From D towards DQG, one inequality at a time: triplet AlAs, (4e, 5o)

The bond length is set to 2.30 Å. H is the Coulomb Hamiltonian of 4 electrons in the 5 natural orbitals of a ³A₂ CASSCF/def2-TZVP solution, with 21 inner orbitals (12 a₁, 1 a₂, 4 b₁, 4 b₂) kept full. This finite model is defined by its integrals in double precision, and its lower bounds say nothing about the continuum.

Orbitals (C2v labels; main atomic weights):
1 (a₁): σ on Al; Al 3s 76%, Al 3p 22%
2 (b₁), 3 (b₂): As 4pπ
4 (b₁), 5 (b₂): Al 3pπ

The determinant Φ with occupations |21100⟩ and unpaired spins up lies at −2476.0911 hartree. E is H's lowest triplet eigenvalue, in millihartree (mEh) from there, and −E will be called the correlation energy. Starting from the D lower bound, how much does each short violated inequality of type Q or G buy?

Energy bounds are rounded outwards (lower ones down, upper ones up). The gaps and percentages that follow come from the printed numbers.

⟨H⟩ is linear in the one- and two-electron density matrices (the moments), so its minimum under conditions that every state obeys is a lower bound, here certified in interval arithmetic. The minimizing moments are called the optimum. With annihilators a, occupations n = a†a and their total N, ⟨B†B⟩ ≥ 0 for any linear combination B of monomials aa (D), a†a† (Q) or a†a (G). With S_z = S = 1, the sum rules are ⟨X(N↑ − 3)⟩ = ⟨X(N↓ − 1)⟩ = ⟨XS₊⟩ = 0 for X = 1 or a†a.

Full CI (12 ³A₂ functions) gives a state Ψ with the leading weights |21100⟩ 0.9338, |01120⟩ 0.0307, |01102⟩ 0.0307, |02110⟩ 0.0023, |01201⟩ 0.0023 and occupations 1.868, 1.002, 1.002, 0.064, 0.064. Ψ proves E ≤ −31.1119 and is numerically exact, so a lower bound's gap to that is its own slack. D gives E ≥ −301.7, a gap of 870% of the correlation energy, and DQG gives E ≥ −31.1756 (0.20%, in 0.2 s). Each step below finds a few monomials that expose a violation in the last optimum, imposes the condition on all their combinations (a small block of its matrix), and minimizes again. Progress is given as a share of the way from D to DQG. Moments are uncertified, and those of the D optimum include the occupations 2.000, 0.993, 0.994, 0.006, 0.006.

Step 1. The optimum violates Q on orbital 1 [σ on Al]. For B = a†₁↑a†₁↓, B†B = (1−n₁↑)(1−n₁↓) = 1 − n₁↑ − n₁↓ + n₁↑n₁↓ has the mean 0.066 in Ψ, but −1.000 in that optimum. Then E ≥ −140.1, up by 161.6, and 60% of the way.

Step 2. The optimum violates Q on orbitals 2, 3 [As 4pπ]. For B = a†₂↑a†₃↑, B†B = (1−n₂↑)(1−n₃↑) = 1 − n₂↑ − n₃↑ + n₂↑n₃↑ has the rounded mean 0.000 in Ψ, but −0.314 in that optimum. Then E ≥ −118.6, up by 21.5, and 68% of the way.

Step 3. The optimum violates G on orbitals 2, 3 [As 4pπ] and 4 [Al 3pπ]. Take B₁ = a†₄↑a₃↑ and B₂ = a†₂↑a₃↑.
rounded mean of | Ψ | after step 2
B₁†B₁ = n₃↑(1−n₄↑) = n₃↑ − n₃↑n₄↑ | 0.967 | 0.408
B₂†B₂ = (1−n₂↑)n₃↑ = n₃↑ − n₂↑n₃↑ | 0.000 | 0.059
B₁†B₂ = −n₃↑a†₂↑a₄↑ | 0.008 | −0.686
For B = B₁ + B₂, the last column gives ⟨B†B⟩ = 0.408 + 0.059 − 2×0.686 = −0.905, against 0.983 in Ψ. Then E ≥ −116.2, up by 2.4, and 69% of the way.

Step 4. The optimum violates G on orbitals 2, 3 [As 4pπ] and 5 [Al 3pπ]. Take B₁ = a†₅↑a₂↑ and B₂ = a†₃↑a₂↑.
rounded mean of | Ψ | after step 3
B₁†B₁ = n₂↑(1−n₅↑) = n₂↑ − n₂↑n₅↑ | 0.967 | 0.163
B₂†B₂ = n₂↑(1−n₃↑) = n₂↑ − n₂↑n₃↑ | 0.000 | −0.163
B₁†B₂ = −n₂↑a†₃↑a₅↑ | 0.008 | −0.710
The last column's −0.163 for B₂ is already impossible, and the cross term makes it worse. For B = B₁ + B₂, ⟨B†B⟩ = 0.163 − 0.163 − 2×0.710 = −1.420, against 0.983 in Ψ. Then E ≥ −88.1, up by 28.1, and 79% of the way.

Step 5. The optimum violates G on orbitals 2, 3 [As 4pπ] and 4, 5 [Al 3pπ]. Take B₁ = a†₂↑a₄↓ and B₂ = a†₃↑a₅↓.
rounded mean of | Ψ | after step 4
B₁†B₁ = (1−n₂↑)n₄↓ = n₄↓ − n₂↑n₄↓ | 0.000 | 0.023
B₂†B₂ = (1−n₃↑)n₅↓ = n₅↓ − n₃↑n₅↓ | 0.000 | 0.023
B₁†B₂ = a†₄↓a₂↑a†₃↑a₅↓ = −a†₃↑a†₄↓a₅↓a₂↑ | 0.000 | 0.292
In the last column the cross term's size exceeds the Cauchy–Schwarz limit √(0.023×0.023) = 0.023. For B = B₁ − B₂, ⟨B†B⟩ = 0.023 + 0.023 − 2×0.292 = −0.538, against 0.000 in Ψ. Then E ≥ −87.9, up by 0.2, and 79% of the way.

Step 6. The optimum violates Q on orbitals 2, 3 [As 4pπ] and 5 [Al 3pπ]. Take B₁ = a†₂↑a†₅↑ and B₂ = a†₂↑a†₃↑.
rounded mean of | Ψ | after step 5
B₁†B₁ = (1−n₂↑)(1−n₅↑) = 1 − n₂↑ − n₅↑ + n₂↑n₅↑ | 0.000 | 0.082
B₂†B₂ = (1−n₂↑)(1−n₃↑) = 1 − n₂↑ − n₃↑ + n₂↑n₃↑ | 0.000 | 0.000
B₁†B₂ = −(1 − n₂↑)a†₃↑a₅↑ | 0.000 | 0.298
In the last column B₂ has a mean square of about zero, which by Cauchy–Schwarz leaves no room for such a cross term. For B = B₁ − B₂, ⟨B†B⟩ = 0.082 + 0.000 − 2×0.298 = −0.514, against 0.000 in Ψ. Then E ≥ −77.6, up by 10.3, and 83% of the way.

Step 7. The optimum violates G on orbitals 1 [σ on Al] and 2 [As 4pπ]. For B = a†₁↑a₂↓, B†B = (1−n₁↑)n₂↓ = n₂↓ − n₁↑n₂↓ has the mean 0.002 in Ψ, but −0.274 in that optimum. Then E ≥ −77.6, with no visible gain.

Step 8. The optimum violates G on orbitals 2, 3 [As 4pπ] and 4 [Al 3pπ]. Take B₁ = a†₃↑a₂↑ and B₂ = a†₃↑a₄↑.
rounded mean of | Ψ | after step 7
B₁†B₁ = n₂↑(1−n₃↑) = n₂↑ − n₂↑n₃↑ | 0.000 | 0.012
B₂†B₂ = (1−n₃↑)n₄↑ = n₄↑ − n₃↑n₄↑ | 0.000 | −0.008
B₁†B₂ = (1 − n₃↑)a†₂↑a₄↑ | 0.000 | −0.304
The last column's −0.008 for B₂ is already impossible, and the cross term makes it worse. For B = B₁ + B₂, ⟨B†B⟩ = 0.012 − 0.008 − 2×0.304 = −0.604, against 0.000 in Ψ. Then E ≥ −67.8, up by 9.8, and 86% of the way.

Step 9. The optimum violates G on orbitals 1 [σ on Al] and 3 [As 4pπ]. For B = a†₁↑a₃↓, B†B = (1−n₁↑)n₃↓ = n₃↓ − n₁↑n₃↓ has the mean 0.002 in Ψ, but −0.165 in that optimum. Then E ≥ −62.0, up by 5.8, and 89% of the way.

Step 10. The optimum violates G on orbitals 1 [σ on Al] and 2 [As 4pπ]. For B = a†₂↑a₁↓, B†B = n₁↓(1−n₂↑) = n₁↓ − n₁↓n₂↑ has the rounded mean 0.000 in Ψ, but −0.267 in that optimum. Then E ≥ −54.7, up by 7.3, and 91% of the way.

Some later steps, taken in the same way:
step | type | the block's lowest eigenvalue | E ≥ | of the way | gap over −E
15 | G | −0.045 | −35.7 | 98% | 15%
20 | Q | −0.022 | −34.5 | 99% | 11%
30 | G | −0.0021 | −31.4 | 99.9% | 0.93%
40 | G | −0.0012 | −31.4 | 99.9% | 0.93%

At step 10, withdrawing the block of step 1, 2, 3, 4, 5, 6, 7, 8, 9 or 10 would cost under 0.1, under 0.1, 3.1, under 0.1, 0.4, 15.9, 12.9, 10.5, 12.7 or 7.3 mEh. After step 40, the whole matrices still have an eigenvalue of −0.0010 in Q and −0.0024 in G.